Stark shift of ClTeBr at 40 kV/cm

Treat ClTeBr as a rigid rotor with principal axes a, b and c, ignoring nuclear spin. Its calculated dipole (B3LYP/def2-TZVPPD) is 0.31 D along the a axis and 1.76 D along the b axis. With no angular momentum about the field, a state is a function of the field's direction n = (x, y, z) in the frame (a, b, c). In GHz, with its rounded rotational constants, a coupling of 0.5034 per D·kV/cm and L = −i n×∇ on the unit sphere,

H = 4.12 L_x² + 1.25 L_y² + 0.96 L_z² − 6.2x − 35.4y.

Bound its lowest eigenvalue E, and how well 40 kV/cm orients the dipole. All claims are about this model, not about experiment.

Bounds, including derived ones and any figure marked "at least", are rounded outwards (lower ones down, upper ones up), and the field term's minimum is rounded down. Gaps and percentages come from the printed bounds.

The field term alone gives E ≥ −35.9389. To use the kinetic energy, take Barta's bound E ≥ min Hψ/ψ with ψ = exp(k·n). The linear part of this local energy is (2.21k_x − 6.2)x + (5.08k_y − 35.4)y, when k_z = 0, and the rest is −4.12(n×k)_x² − 1.25(n×k)_y² − 0.96(n×k)_z². Cancelling the linear part, with k ≈ (2.81, 6.97, 0), proves E ≥ −210, worse than before. The better choice k = (0.4, 1.9, 0) has

Hψ/ψ ≈ −5.316x − 25.748y − 3.466x² + 1.459xy − 0.154y² − 15.073z².

Add 15.08(x² + y² + z² − 1), which is zero, and complete the squares:

11.61(x + 0.06282y − 0.2289)² + 14.88(y − 0.8539)² + 0.0068z² − 26.539.

Done in exact fractions, this gives E ≥ −26.54.

From above, k = (0.6, 2.6, 0) has |⟨n⟩| = coth 2|k| − 1/(2|k|) = 0.812663, with |k| = 2.66833, and energy (0.812663/2.66833)(1.105·0.6² + 2.54·2.6² − 6.2·0.6 − 35.4·2.6). Hence E ≤ −23.81.

For a convergent ladder, keep the spherical harmonics up to J, and within the rest replace the field term by its minimum, about −35.9389. That lowers H and leaves only shell J + 1 coupled; higher shells lie above 0.96(J + 2)(J + 3) − 35.9389. At J = 0 the coupled levels solve E = −6.2²/[3(−33.73 − E)] − 35.4²/[3(−30.86 − E)], the rest of shell 1 lies at −30.57, and the bound is the least of all these.

J | lower | Ritz (upper) | gap/|E| | time
0 | −42 | 0 | 173% | 5 ms
1 | −36 | −18 | 74% | 5 ms
2 | −30.1 | −23.0 | 29% | 5 ms
3 | −25.1 | −24.0 | 4.5% | 6 ms
4 | −24.262 | −24.199 | 0.26% | 9 ms
5 | −24.2237 | −24.2202 | 0.014% | 8 ms
6 | −24.22199 | −24.22184 | 0.00062% | 10 ms
7 | −24.221933 | −24.221927 | 2.5×10⁻⁵% | 10 ms
8 | −24.221931 | −24.221930 | 4.1×10⁻⁶% | 20 ms

So the exponentials miss E by 9.6% from below and 1.7% from above, and the ladder passes them at J = 3 and J = 3. Second-order perturbation theory, −(6.2²/2.21 + 35.4²/5.08)/3 = −88.0, is too low by at least 63. Harmonic libration about the field, with quanta 8.307 and 17.03, gives half their sum less 35.9389, or −23.27, too high by at least 0.95. Taken alone, the dipole along a gives [−3.0799, −3.0798] and the dipole along b gives [−23.687, −23.686]; their sum is too low by at least 2.5.

E is concave in the field, and its slope against the relative field is −√(6.2² + 35.4²)⟨cos⟩, for the angle between dipole and field. At 39.6 and 40.4 kV/cm it is at least −23.9264 and −24.51779, against at most −24.22193 midway. So (−23.9264 + 24.22193)/0.01 ≤ √(6.2² + 35.4²)⟨cos⟩ ≤ (−24.22193 + 24.51779)/0.01, and for ClTeBr ⟨cos⟩ lies in [0.82231, 0.82324]. The last Ritz state has ⟨n⟩ = (0.171, 0.805, 0), uncertified, for a dipole along (0.173, 0.985, 0). The next eigenvalue of this H, 2.21 above E without a field, lies in [−16.14025, −16.14023] by the last row's matrices, which is 8.08168 to 8.08171 above it.

Gaps and ratios use the printed bounds unless stated. Intermediate decimals and uncertified values are each rounded from full precision. The comparisons with E use the table's best bounds, which are tighter than the worked exponentials'.